Bounds on the strength of the ²B₃g → ²B₂u line of BO₂

BO₂ is linear, in the order O–B–O along z. It has O–B = 1.26 Å. Ĥ is the Coulomb Hamiltonian of 11 electrons (10 more are frozen) in 9 orbitals: 4σg² 3σu² 1πu⁴ 1πg³ of Hartree–Fock (ROHF) in cc-pVDZ, and the lowest 3 of the 4 virtual combinations closest to the STO-3G space. Its rounded integrals define a finite-basis problem, not the continuum one. Energies are in mEh, with totals counted from E(ROHF) = −174.408 Eh. The spin-averaged Fock levels are 4σg −703 (86% on O), 3σu −681 (91% on O), 1πu −628/−547, 1πg −547/−329, 2πu 316/335 and 5σg 421 (67% on B). Percentages are uncertified weights of orbitals on sets of like atoms and, below, of vectors in excitations i → a of the ROHF determinant (only the largest are listed). The active orbitals are then relaxed to minimize the mean energy of the two states below (CASSCF), and keep their names.

ψ₀ is the lowest of 756 ²B₃g states and ψ₁ the lowest of 768 ²B₂u states (in D₂h), ω above it. In the full point group, either may be one component of a degenerate level. Bound T = |⟨ψ₁|Σz|ψ₀⟩|, with the sum over electrons, in bohr, and this component's oscillator strength f = ⅔ωT² (ω in Eh), given sharp floors under the next level of each symmetry. The trial pairs φ₀, φ₁ start from the determinant with ROHF's occupations and its best combination of single excitations (rank 0/1), and are improved by configuration interaction up to the given excitation ranks. Bounds are rounded outwards. Widths are taken from the printed bounds; other table entries, intermediate steps and diagnostics use unrounded values.

As an exception, the bounds on f come from the printed ones on T and ω. The sines s₀ and s₁ and the margin e are rounded up, and the percentage after “at least” down.

ψ₁ is 84% 1πu → 1πg and 8.6% 1πg → 2πu. The second levels, rounded down and proved by untimed Cholesky factorizations, are β = 296 for ²B₃g (96% 1πu → 2πu) and 270 for ²B₂u (71% 1πg → 2πu). Filling the highest eigenvalues of z in these orbitals, 2.53, 2.33, 2.32, 0, 0 and 0, with 11 electrons gives ‖Σz‖ ≤ 14.4.

A trial state with mean energy E and spread σ is within an angle tan θ ≤ σ/(β − E) of its target; call the resulting sines s₀ and s₁. Let t = |⟨φ₁|Σz|φ₀⟩|, and let Δ_j = √(‖Σz φ_j‖² − t²) be the size of whatever else the operator makes of φ_j. Splitting each ψ along and across its φ, Cauchy–Schwarz puts T within e = s₁Δ₀ + s₀Δ₁ + s₀s₁‖Σz‖ of t cos θ₀ cos θ₁.

At rank 4/5, tan θ₀ ≤ 29.84/(296 + 131.39) and tan θ₁ ≤ 6.541/(270 + 34.29), so s₀ = 0.0697 and s₁ = 0.0215. There t = 0.9305, Δ₀ = 1.89 (55% 1πg → 2πu and 16% 3σu → 5σg) and Δ₁ = 1.95 (62% 1πu → 2πu and 14% 3σu 1πu → 1πg 5σg). So e = 0.0215×1.89 + 0.0697×1.95 + 0.0697×0.0215×14.4 ≈ 0.199, and T lies between 0.9973×0.9305 − e and 0.9305 + e, in [0.72, 1.13]. Temple's corrections σ²/(β − E) are 2.08 and 0.141, which put ω in [96.9, 99.2] about E₁ − E₀ = 97.09.
trial pair | dimensions | ms | t | Δ₀ | Δ₁ | s₀ | s₁ | T | ω | f
rank 0/1 | 1/6 | 0.3 | 1.328 | 2.50 | 1.97 | 0.837 | 0.866 | [0, 16] | [−580, 735] | ≤ 130
rank 2/3 | 54/230 | 2 | 0.9587 | 1.99 | 1.95 | 0.373 | 0.318 | [0, 4.1] | [57, 158] | [0, 1.8]
rank 3/4 | 224/506 | 11 | 0.9411 | 1.90 | 1.95 | 0.210 | 0.138 | [0, 2.1] | [89, 115] | [0, 0.34]
rank 4/5 | 503/704 | 34 | 0.9305 | 1.89 | 1.95 | 0.0697 | 0.0215 | [0.72, 1.13] | [96.9, 99.2] | [0.033, 0.085]
rank 5/6 | 695/764 | 61 | 0.9298 | 1.89 | 1.95 | 0.0152 | 0.00227 | [0.895, 0.965] | [97.298, 97.399] | [0.0519, 0.0605]
rank 6/7 | 752/768 | 71 | 0.9297 | 1.89 | 1.95 | 0.000874 | <10⁻⁷ | [0.9280, 0.9315] | [97.309, 97.311] | [0.05586, 0.05630]

At rank 5/6, 86% of e comes from the lower state's angle alone; the upper state is 304 below its β, and the lower one 428. At rank 6/7, where one trial state is all but exact, T's interval, of first order in the errors, is 0.38% of its middle wide, while ω's, of second order, is 0.0021%. This space has no diffuse or outer correlating orbitals, so the real line can lie far from the model's. The starting pair gives f = 0.0629, at least 11% too high.

Varying O–B, with new orbitals, rank 6/7 gives:
O–B | upper state | s₀ | s₁ | T | ω
1.10 Å | 88% 1πu → 1πg | 0.000328 | <10⁻⁷ | [0.9379, 0.9391] | [136.563, 136.564]
1.26 Å | 84% 1πu → 1πg | 0.000874 | <10⁻⁷ | [0.9280, 0.9315] | [97.309, 97.311]
1.50 Å | 75% 1πu → 1πg and 11% 1πg → 2πu | 0.00330 | <10⁻⁷ | [0.805, 0.821] | [61.467, 61.471]
1.70 Å | 66% 1πu → 1πg and 12% 1πg → 2πu | 0.00847 | <10⁻⁷ | [0.648, 0.694] | [42.760, 42.775]
2.00 Å | 44% 1πu → 1πg and 16% 1πu² → 1πg 2πu | 0.0326 | <10⁻⁷ | [0.43, 0.63] | [23.48, 23.60]

So T falls at each step from 1.10 Å to 2.00 Å. The energy ω falls at each step from 1.10 Å to 2.00 Å.